Rydberg blockade on a 21-site patch of the Lieb lattice, at detuning Δ = 1

21 atoms sit on a square grid of spacing 1 (dots are empty):
  .  .  1  .  2  .  .
  .  .  3  4  5  6  7
  .  .  8  .  9  .  .
 10 11 12 13 14 15  .
  .  . 16  . 17  .  .
  .  . 18 19 20  .  .
  .  .  .  . 21  .  .
A radius of 1.6 blockades 39 pairs. No such pair may be doubly excited. In units of half the Rabi frequency, H = −Σ σˣᵢ − Δk on the allowed configurations, where k counts excited atoms and Δ = 1. Bound the lowest energy E₀.

Bounds, including those on Hψ/ψ, ⟨k⟩ and the cliques' levels, are rounded outwards (lower ones down, upper ones up). Widths come from the printed bounds.

Keeping the blockade only inside the cliques {1,3,4}, {2,5,6}, {7}, {8,11,12}, {9,13}, {10}, {14,15,17}, {16,18,19}, {20,21} enlarges the space, which can only lower the energy. Each clique is then a superatom whose drive grows as √size, with lowest level −(1 + √(1 + 4×3))/2 > −2.303, −(1 + √(1 + 4×2))/2 = −2 and −(1 + √(1 + 4×1))/2 > −1.619, so E₀ ≥ −5×2.303 − 2×2 − 2×1.619 = −18.753.

Off-diagonal elements are ≤ 0, so E₀ ≥ min Hψ/ψ for any ψ > 0 (Barta). The N(k) configurations with k excitations leave at most F(k) atoms free to be excited. Take ψ = 0.88ᵏ. Then Hψ/ψ (last column) is lowest for an excited set that leaves the most free:
k | N | such a set | its free atoms | F | −k/0.88 − k − 0.88F ≥
0 | 1 | {} | {1…21} | 21 | −18.48
1 | 21 | {7} | {1…5,8…21} | 19 | −18.86
2 | 171 | {7,10} | {1…5,8,9,12…21} | 17 | −19.24
3 | 702 | {1,2,7} | {8…21} | 14 | −18.73
4 | 1586 | {1,2,7,10} | {8,9,12…21} | 12 | −19.11
5 | 2024 | {1,2,7,8,10} | {9,14…21} | 9 | −18.61
6 | 1439 | {1,2,7,10,18,21} | {8,9,12,13,14,15,17} | 7 | −18.98
7 | 540 | {1,2,7,8,10,16,21} | {9,14,15,17} | 4 | −18.48
8 | 92 | {1,2,7,8,9,10,17,21} | {16,18} | 2 | −18.86
9 | 4 | {1,2,7,8,9,10,16,17,21} | {} | 0 | −19.23
So this ψ gives E₀ ≥ −19.24. From above, ψ = 1ᵏ weights the rows by N×1ᵏ ≈ 1, 21, 171, 702, 1586, 2024, 1439, 540, 92, 4. The unrounded weights give ⟨k⟩ ≥ 4.881, so E₀ ≤ −(1 + 2/1)⟨k⟩ ≤ −14.64.

Now let ψ be any function of k. Barta gives E₀ ≥ −18.79 if every ratio r(k) = ψ(k+1)/ψ(k) has F(k)r(k) ≤ 18.79 − k − k/r(k−1). Rounding each down:
  r(0) = 18.79/21 → 0.8947
  r(1) = (18.79 − 1 − 1/0.8947)/19 → 0.8774
  r(2) = (18.79 − 2 − 2/0.8774)/17 → 0.8535
  r(3) = (18.79 − 3 − 3/0.8535)/14 → 0.8767
  r(4) = (18.79 − 4 − 4/0.8767)/12 → 0.8522
  r(5) = (18.79 − 5 − 5/0.8522)/9 → 0.8803
  r(6) = (18.79 − 6 − 6/0.8803)/7 → 0.8534
  r(7) = (18.79 − 7 − 7/0.8534)/4 → 0.8968
  r(8) = (18.79 − 8 − 8/0.8968)/2 → 0.9346
and finally 18.79 − 9 − 9/0.9346 ≈ 0.16 ≥ 0. This is a tridiagonal eigenproblem with squared off-diagonals (k+1)F(k) = 21, 38, 51, 56, 60, 54, 49, 32, 18. Rayleigh's upper bound replaces F(k) by its mean (k+1)N(k+1)/N(k), giving 21, 2²×171/21 ≈ 32.6, 3²×702/171 ≈ 36.9, 4²×1586/702 ≈ 36.1, 5²×2024/1586 ≈ 31.9, 6²×1439/2024 ≈ 25.6, 7²×540/1439 ≈ 18.4, 8²×92/540 ≈ 10.9, 9²×4/92 ≈ 3.52.

Barta's and Rayleigh's bounds, each optimized separately, with parameters counted after symmetry and widths relative to the 6.6749 that driving provably gains below −9:
  ψ(k), from the two tridiagonal eigenvalues (9 parameters): [−18.7872, −14.7081], 61%
  a factor per excited atom (21 parameters, 0.2 s): [−17.6492, −15.5776], 31%
  × a function of k (29 parameters, 0.2 s): [−17.0849, −15.5867], 22%
  × a factor per free atom (45 parameters, 1 s): [−16.0281, −15.6630], 5.5%
  × pair factors at distance 2 in the blockade graph (99 parameters, 14 s): [−15.9608, −15.6642], 4.4%
  eigenvector (all 6580 configurations): [−15.6750, −15.6749]

Eigenvectors also give E₀ ≥ −14.351 at Δ = 0.75 and −17.1525 at 1.25. By concavity in Δ, the ground state's ⟨k⟩ lies between 4(15.6749 − 14.351) = 5.2956 and 4(17.1525 − 15.6749) = 5.9104.